Partition function of an Ising spin glass on the complete graph of 8 sites

Spins σ = ±1 on sites a to h have H = −ΣJσσ′ over 28 bonds.
J = 1: ab, ae, ag, bg, ce, cf, ch, df, dg, dh, ef, eg, eh, fg
J = −1: ac, ad, af, ah, bc, bd, be, bf, bh, cd, cg, de, fh, gh
Bound ln Z at kT = 2.

Bounds are rounded outwards (lower ones down, upper ones up), and the gaps between them come from the printed numbers.

As a trial state, keep only the tree ab, ad, af, bc, bg, bh, eh. Correlations multiply along it, with t = tanh(1/2) = 0.4621, so the other bonds' J⟨σσ⟩ are: ac via b, t²; ae via bh, −t³; ag via b, t²; ah via b, t²; bd via a, t²; be via h, t²; bf via a, t²; cd via ba, −t³; ce via bh, t³; cf via ba, t³; cg via b, t²; ch via b, t²; de via abh, −t⁴; df via a, t²; dg via ab, −t³; dh via ab, t³; ef via hba, t⁴; eg via hb, −t³; fg via ab, −t³; fh via ab, −t³; gh via b, t². Gibbs–Bogoliubov adds (10t² − 3t³)/T to 8 ln 2 + 7 ln cosh(1/2), so ln Z ≥ 7.305. Retuning the tree's correlations gives 8.509, with bc moving most, to −0.98.

If a random tree contains each bond with probability ρ, then H is the mean of tree models with couplings J/ρ, and convexity bounds ln Z from above. With the four trees
af, bd, bf, cf, cg, ch, de
ac, ad, ae, bh, dg, dh, fh
ab, ah, bc, be, df, fg, gh
ag, bg, cd, ce, ef, eg, eh
equally likely, ln Z ≤ 8 ln 2 + 7 ln cosh(2) ≤ 14.821. Over all 262,144 spanning trees, ρ is the effective resistance: 1/4 on every bond. That gives 14.821.

Any n sites can hold Σρ ≤ n − 1, and within that limit the best ρ evens out |J|/ρ. The densest part is the whole graph, with Σ|J| = 28 for seven tree bonds. So ln Z ≤ 8 ln 2 + 7 ln cosh(2) ≤ 14.821, whatever the signs.

Splitting Z by the relative signs of some spins merges them into one, which feels the sum of their fields. Each line bounds one branch's ln Z with its own best ρ, after any constant ΣJσσ′/T among the merged spins.
a = e: field −2d + 2g; 1/2 + 7 ln 2 + 6 ln cosh(19/12) ≤ 10.941
a = −e: field 2b − 2c − 2f − 2h; −1/2 + 7 ln 2 + 6 ln cosh(23/12) ≤ 11.822
a = e = d: field −b − c + f + 3g + h; −1/2 + 6 ln 2 + 5 ln cosh(17/10) ≤ 8.8573
a = e = −d: field b + c − f + g − h; 3/2 + 6 ln 2 + 5 ln cosh(3/2) ≤ 9.9361
a = −e = d: field b − 3c − f + g − h; −1/2 + 6 ln 2 + 5 ln cosh(17/10) ≤ 8.8573
a = −e = −d: field 3b − c − 3f − g − 3h; −1/2 + 6 ln 2 + 5 ln cosh(21/10) ≤ 10.7676
a = e = d = h: field −2b + 2g; 5 ln 2 + 4 ln cosh(5/4) ≤ 6.009
a = e = d = −h: field −2c + 2f + 4g; −1 + 5 ln 2 + ln cosh(2) + 2 ln cosh(7/4) + ln cosh(3/2) ≤ 6.820
a = e = −d = h: field 2c − 2f; 1 + 5 ln 2 + 4 ln cosh(5/4) ≤ 7.009
a = e = −d = −h: field 2b + 2g; 2 + 5 ln 2 + 4 ln cosh(5/4) ≤ 8.009
a = −e = d = h: field −2c − 2f; −1 + 5 ln 2 + 4 ln cosh(5/4) ≤ 5.009
a = −e = d = −h: field 2b − 4c + 2g; 5 ln 2 + ln cosh(2) + 2 ln cosh(7/4) + ln cosh(3/2) ≤ 7.820
a = −e = −d = h: field 2b − 4f − 2g; −2 + 5 ln 2 + ln cosh(2) + 2 ln cosh(7/4) + ln cosh(3/2) ≤ 5.820
a = −e = −d = −h: field 4b − 2c − 2f; 1 + 5 ln 2 + ln cosh(2) + 2 ln cosh(7/4) + ln cosh(3/2) ≤ 8.820
The table sums Z over these branches and those of further splits, giving each its own retuned tree for the lower bound. The spins are picked greedily for the upper bound, in an untimed search. Gaps are relative to ln Z − 8 ln 2, which by enumeration is 3.239.
spins merged | ln Z ≥ | ln Z ≤ | gap | time
ae | 8.629 | 12.169 | 109% | 0.1 s
aed | 8.707 | 11.317 | 81% | 0.1 s
aedh | 8.755 | 9.628 | 27% | 0.2 s
aedhg | 8.771 | 9.301 | 16% | 0.3 s

Of 56 rings of 3 bonds, 26 are frustrated; of 210 rings of 4 bonds, 110 are frustrated. Enumeration gives the levels −14 (×2), −12 (×6), −10 (×4), −8 (×8), … and ln Z = 8.784. Bethe's choice ρ = 1 gives 8.908. At other temperatures, without branching, ln Z is bounded as follows.
T | tree ≥ | exact | reweighted ≤
8 | 5.62 | 5.77 | 6.39
4 | 6.09 | 6.43 | 8.59
1 | 14.98 | 15.07 | 28.70
1/2 | 28.74 | 28.75 | 56.70